Ground-state bootstrap of a loop of four Josephson junctions

Superconducting islands 1, 2 and 3 and the ground, 0, are joined by the junctions 1–0, 1–2, 2–3 and 3–0. A junction of the default area, 1, has capacitance C and Josephson energy 2, in units of e²/2C. H = 4nᵀc⁻¹n + V, where c is the capacitance matrix in units of C, nⱼ = −i ∂/∂φⱼ counts Cooper pairs, with no cut-off, and
  V = −2 cos φ₁ − 2 cos φ₃ − 2 cos(φ₁ − φ₂) − 2 cos(φ₂ − φ₃).
Bound the ground energy E₀ on both sides.

Bounds, including derived ones, are rounded outwards (lower ones down, upper ones up). Gaps and growth factors come from the printed numbers.

Here c = [2, −1, 0; −1, 2, −1; 0, −1, 2], so the charging energy is 3n₁² + 4n₁n₂ + 2n₁n₃ + 4n₂² + 4n₂n₃ + 3n₃². The ground state is invariant under (φ₁, φ₂, φ₃) → (−φ₁, −φ₂, −φ₃) and (φ₁, φ₃) → (φ₃, φ₁). For an angle θ, write i[H, θ] = 2κm with [θ, m] = i, and V′ = i[m, V]. The stationarity of m sin tθ is the recursion 2κt⟨m cos tθ m⟩ = ⟨V′ sin tθ⟩ − ½κt³⟨cos tθ⟩. For instance, at t = 1:
  θ = φ₁: κ = 3, m = (3n₁ + 2n₂ + n₃)/3, V′ = (6 sin φ₁ + 2 sin φ₃ + 2 sin(φ₁ − φ₂) + 2 sin(φ₂ − φ₃))/3
    ⟨m cos θ m⟩ = (6 − 9⟨cos φ₁⟩ + 2⟨cos φ₂⟩ − 6⟨cos 2φ₁⟩ − 2⟨cos(φ₁ + φ₃)⟩ + 2⟨cos(φ₁ − φ₃)⟩ − 2⟨cos(2φ₁ − φ₂)⟩ − 2⟨cos(φ₁ + φ₂ − φ₃)⟩ + 2⟨cos(φ₁ − φ₂ + φ₃)⟩)/36
  θ = φ₁ − φ₂: κ = 3, m = (n₁ − 2n₂ − n₃)/3, V′ = (2 sin φ₁ − 2 sin φ₃ + 6 sin(φ₁ − φ₂) − 2 sin(φ₂ − φ₃))/3
    ⟨m cos θ m⟩ = (6 + 2⟨cos φ₂⟩ + 2⟨cos(φ₁ − φ₃)⟩ − 9⟨cos(φ₁ − φ₂)⟩ − 2⟨cos(2φ₁ − φ₂)⟩ + 2⟨cos(φ₁ − φ₂ + φ₃)⟩ − 2⟨cos(φ₁ − φ₂ − φ₃)⟩ − 6⟨cos(2φ₁ − 2φ₂)⟩ − 2⟨cos(φ₁ − 2φ₂ + φ₃)⟩)/36

For a real periodic F, H is the local energy ε = (H exp F)/exp F plus a positive form in the operators ∂ⱼ − ∂ⱼF. Take
  F = 0.4 cos φ₁ + 0.4 cos φ₃ + 0.4 cos(φ₁ − φ₂) + 0.4 cos(φ₂ − φ₃)
  ∂₁F = −0.4 sin φ₁ − 0.4 sin(φ₁ − φ₂)
  ∂₂F = 0.4 sin(φ₁ − φ₂) − 0.4 sin(φ₂ − φ₃)
  ∂₃F = −0.4 sin φ₃ + 0.4 sin(φ₂ − φ₃)
  ε = −0.96 − 0.8 cos φ₁ − 0.32 cos φ₂ − 0.8 cos φ₃ + 0.24 cos 2φ₁ + 0.16 cos(φ₁ + φ₃) − 0.32 cos(φ₁ − φ₃) − 0.8 cos(φ₁ − φ₂) − 0.8 cos(φ₂ − φ₃) + 0.24 cos 2φ₃ + 0.16 cos(2φ₁ − φ₂) + 0.16 cos(φ₁ + φ₂ − φ₃) − 0.32 cos(φ₁ − φ₂ + φ₃) + 0.16 cos(φ₁ − φ₂ − φ₃) + 0.16 cos(φ₂ − 2φ₃) + 0.24 cos(2φ₁ − 2φ₂) + 0.16 cos(φ₁ − 2φ₂ + φ₃) + 0.24 cos(2φ₂ − 2φ₃)
A sum of squares proves ε ≥ −3.57, so E₀ ≥ −3.57.

At level L, an operator O combines products of up to L of V's exponentials, and of up to L − 1 with one nⱼ. Every state has ⟨O†O⟩ ≥ 0, and the ground state is stationary and has ⟨O†[H, O]⟩ ≥ 0 too. The least and greatest ⟨H⟩ that they allow bound E₀, by exactly checked semidefinite duals. The gap is from the lower bound to the best trial energy, relative to the energy gained from V, −E₀ ≈ 2.69.

L | operators | lower, from ⟨O†O⟩ alone | lower | upper | gap | seconds
1 | 12 | −3.56 | −3.28 | none | 0.22 | 0.1
2 | 62 | −2.80 | −2.725 | 0.42 | 0.013 | 2

Trial states give E₀ ≤ −1.70 (a product state) and E₀ ≤ −2.690 (all |nⱼ| ≤ 9). With constraints left out at level 2:

restriction | lower | distance from the best trial energy grows by
no exponential multiplies an nⱼ | −2.88 | ×5.4
only multiples of one term's angle | −2.767 | ×2.2
⟨O†[H, O]⟩ ≥ 0 only at level 1, stationarity kept | −2.790 | ×2.9
no new operator uses φ₁ or φ₃ | −2.94 | ×7.1
no new operator uses φ₁ − φ₂ or φ₂ − φ₃ | −2.94 | ×7.1

The constraints bound other means too. The last two columns are uncertified.

mean of | certified at level 2, with ⟨H⟩ ≤ the trial energy | an optimum of ⟨O†O⟩ ≥ 0 at level 1 | product state
cos φ₁ | [0.572, 0.630] | 0.63 | 0.61
cos(φ₁ − φ₂) | [0.572, 0.630] | 0.63 | 0.29
n₁² | [0.324, 0.391] | 0.25 | 0.23
n₁n₂ | [−0.204, −0.156] | −0.13 | 0 within 10⁻⁴

O = −sin φ₁ − sin φ₃ − 0.2 sin(φ₁ − φ₂) + 0.2 sin(φ₂ − φ₃) has zero mean, ⟨O[H, O]⟩ ≤ 4.494 and ⟨O²⟩ ≥ 1.095, so E₁ − E₀ ≤ 4.105 (diagonalization gives 3.360). With a flux phase of π on junction 2–3 instead, level 2 and a trial state put E₀ in [−1.9177, −1.9088], higher by at least 0.772. The harmonic approximation min V + ½Σω, with min V ≈ −8 and ω ≈ 4, 4, 4, gives −2, which is provably too high.